Sturmian bounds for H₁₀⁹⁺ as a pentagon with spokes

Nuclei 1–5 (charge 1) are at height z = 0, 0.68 from the z axis, at azimuths 0°, 72°, …, 288°; nuclei 6–10 (charge 1) are at height z = 0, 1.64 from the z axis, at azimuths 0°, 72°, …, 288°. They are held fixed. An electron in ℝ³, at distances r₁, …, r₁₀ from them, has H = −½Δ − 1/r₁ − … − 1/r₁₀ in atomic units. We enclose its ground energy E.

Bounds are rounded outwards (lower ones down, upper ones up), and the ratios Mv/v up for E's lower bound and down for its upper one. Gaps and percentages of −E come from the printed bounds.

The point group D₅h makes the sites within {1–5} and {6–10} equivalent. The table gives the distances Rᵢⱼ, the potential of the other charges Zⱼ, and ⟨H⟩ (rounded up) in each nucleus's own 1s orbital. Distances, overlaps and matrices are shown rounded, but used unrounded.
site | to 1–5 | to 6–10 | Σ Zⱼ/Rᵢⱼ | 1s energy
1 | 0.799 (×2), 1.29 (×2) | 0.96, 1.57 (×2), 2.23 (×2) | 7.26 | −6.11
6 | 0.96, 1.57 (×2), 2.23 (×2) | 1.93 (×2), 3.12 (×2) | 4.89 | −4.84
Site 1 gives E ≤ −6.11, and merging all 10 units of charge gives E ≥ −50.

In the inner product of −½Δ + k²/2, k/rᵢ = Σₙ Pᵢₙ/n, where Pᵢₙ projects on the n² Sturmians of shell n about site i (hydrogen orbitals, all with exponent k). So H ≥ −k²/2 exactly when K = Σ ZᵢPᵢₙ/n is at most k (Birman–Schwinger). Past shell N, replacing 1/n by 1/(N+1) raises K and gives a lower bound on E, while replacing it by 0 gives an upper bound. As Σₙ Pᵢₙ = 1, either leaves a finite matrix.

For N = 1, K ≤ 5 + ½Σ ZᵢPᵢ₁, and that sum's nonzero eigenvalues are those of Mᵢⱼ = S(Rᵢⱼ)Zⱼ, with the overlap S(R) = (1+kR)e^(−kR). For a positive v, the top one lies between the least and greatest (Mv)ᵢ/vᵢ (Collatz–Wielandt). At k = 5.7, S(0.799) = 0.058, S(0.96) = 0.027, S(1.29) = 0.0053, S(1.57) = 0.0013 and the rest are under 0.0005. Here are M, with its columns summed over equivalent sites, and a v:
M | 1–5 | 6–10 | v | Mv/v
1 | 1.127 | 0.030 | 1 | 1.158
6 | 0.030 | 1.000 | 1 | 1.031
So K ≤ 5 + 1.158/2 ≤ 5.7, and E ≥ −16.245.
For the upper bound, K ≥ Σ ZᵢPᵢ₁. At k = 2.4, S(0.799) = 0.429, S(0.96) = 0.330, S(1.29) = 0.184, S(1.57) = 0.110, S(1.93) = 0.055, S(2.23) = 0.030 and S(3.12) = 0.0048. Here are M, with its columns summed over equivalent sites, and a v:
M | 1–5 | 6–10 | v | Mv/v
1 | 2.225 | 0.611 | 3 | 2.428
6 | 0.611 | 1.120 | 1 | 2.953
So K reaches 2.428 ≥ 2.4, and E ≤ −2.88.

For N = 2, K ≤ 10/3 + Σ Zᵢ(2Pᵢ₁/3 + Pᵢ₂/6). The ground state is positive, hence symmetric, which leaves 6 functions: the 1s, the 2s and the 2p that points away from the centroid, each summed over equivalent sites and divided by the root of their number. With w = kR, overlaps along a bond are e^(−w) times −2w²/3 (1s, 2s), 1+w−2w²/3+w³/3 (2s, 2s), 2w(1+w)/3 (1s, facing 2p), w(1+w−w²)/3 (2s, facing 2p), 1+w−w³/3 (parallel 2pσ) and 1+w+w²/3 (2pπ). At k = 4.4, let G be the Gram matrix, and d be 4.4 − 10/3 divided by 2Zᵢ/3 or Zᵢ/6. Then G ≤ diag(d) proves K ≤ k.
G | 1s on 1–5 | 2s on 1–5 | 2p on 1–5 | 1s on 6–10 | 2s on 6–10 | 2p on 6–10 | d
1s on 1–5 | 1.313 | −0.635 | −0.533 | 0.094 | −0.245 | −0.290 | 1.6
2s on 1–5 | −0.635 | 1.954 | 0.634 | −0.245 | 0.471 | 0.458 | 6.4
2p on 1–5 | −0.533 | 0.634 | 1.886 | 0.200 | −0.212 | −0.221 | 6.4
1s on 6–10 | 0.094 | −0.245 | 0.200 | 1.004 | −0.020 | −0.013 | 1.6
2s on 6–10 | −0.245 | 0.471 | −0.212 | −0.020 | 1.070 | 0.045 | 6.4
2p on 6–10 | −0.290 | 0.458 | −0.221 | −0.013 | 0.045 | 1.039 | 6.4
diag(d) − G has the positive pivots 0.287, 3.04, 2.44, 0.474, 4.25 and 3.62, so E ≥ −9.68.

More shells, with k tuned, give these bounds in interval arithmetic. Only functions invariant under D₅h are needed, as the ground state is positive.
N | functions | tail 10/(N+1) | lower | upper | gap/(−E) | time
1 | 2 | 5 | −15.6 | −2.9 | 162% | 20 ms
2 | 6 | 10/3 | −9.60 | −4.77 | 62% | 10 ms
3 | 14 | 5/2 | −8.29 | −6.15 | 27% | 10 ms
4 | 26 | 2 | −7.96 | −7.05 | 12% | 10 ms
6 | 68 | 10/7 | −7.849 | −7.749 | 1.3% | 20 ms
8 | 140 | 10/9 | −7.836 | −7.809 | 0.34% | 30 ms
12 | 406 | 10/13 | −7.8303 | −7.8235 | 0.087% | 0.1 s
16 | 888 | 10/17 | −7.8290 | −7.8260 | 0.038% | 0.8 s
20 | 1650 | 10/21 | −7.8285 | −7.8268 | 0.022% | 3.4 s
From N = 12 to 20 the gap falls like N^−2.7. The upper bound passes site 1's −6.11 by N = 3. An uncertified Ritz calculation in 466 Gaussians gives −7.8278.

A cut only misprices the weight beyond it. Here, uncertified, are the N = 20 trial state's weights ⟨Pᵢₙ⟩ in percent, the Gaussians' ⟨1/rᵢ⟩ = −∂E/∂Zᵢ, and the same derivative of the N = 2 lower bound.
site | n=1 | 2 | 3 | 4 | 5 | 6 | n>6 | ⟨1/rᵢ⟩ | at N=2
1 | 22.3 | 36.9 | 28.6 | 9.6 | 1.6 | 0.4 | 0.6 | 1.28 | 1.81
6 | 0.9 | 6.1 | 19.9 | 32.0 | 25.2 | 10.3 | 5.6 | 0.626 | 1.18
So ⟨−½Δ⟩ ≈ −7.828 + 5×1.28 + 5×0.626 ≈ 1.7. Cutting only some sites from 16 shells to 2 drops the lower bound from −7.829 to −9.165 for {6–10} (17% of −E) and −8.014 for {1–5} (2.4%).

Multiplying every length by t, at N = 16, with the nuclear repulsion U ≥ 30.38/t:
t | E | gap/(−E) | E + U at least
0.25 | [−20.7098, −20.7080] | 0.0087% | 100
0.5 | [−13.1483, −13.1461] | 0.017% | 47.6
0.75 | [−9.7716, −9.7691] | 0.026% | 30.7
1 | [−7.8290, −7.8260] | 0.038% | 22.5
1.25 | [−6.5569, −6.5533] | 0.055% | 17.7
1.5 | [−5.6551, −5.6510] | 0.073% | 14.5
2 | [−4.4565, −4.4509] | 0.13% | 10.7
E rises with t (Lieb–Simon), so each row's lower bound holds out to the next, starting from −50 at t = 0. That keeps E + U above hydrogen's −0.5 for all t ≤ 2.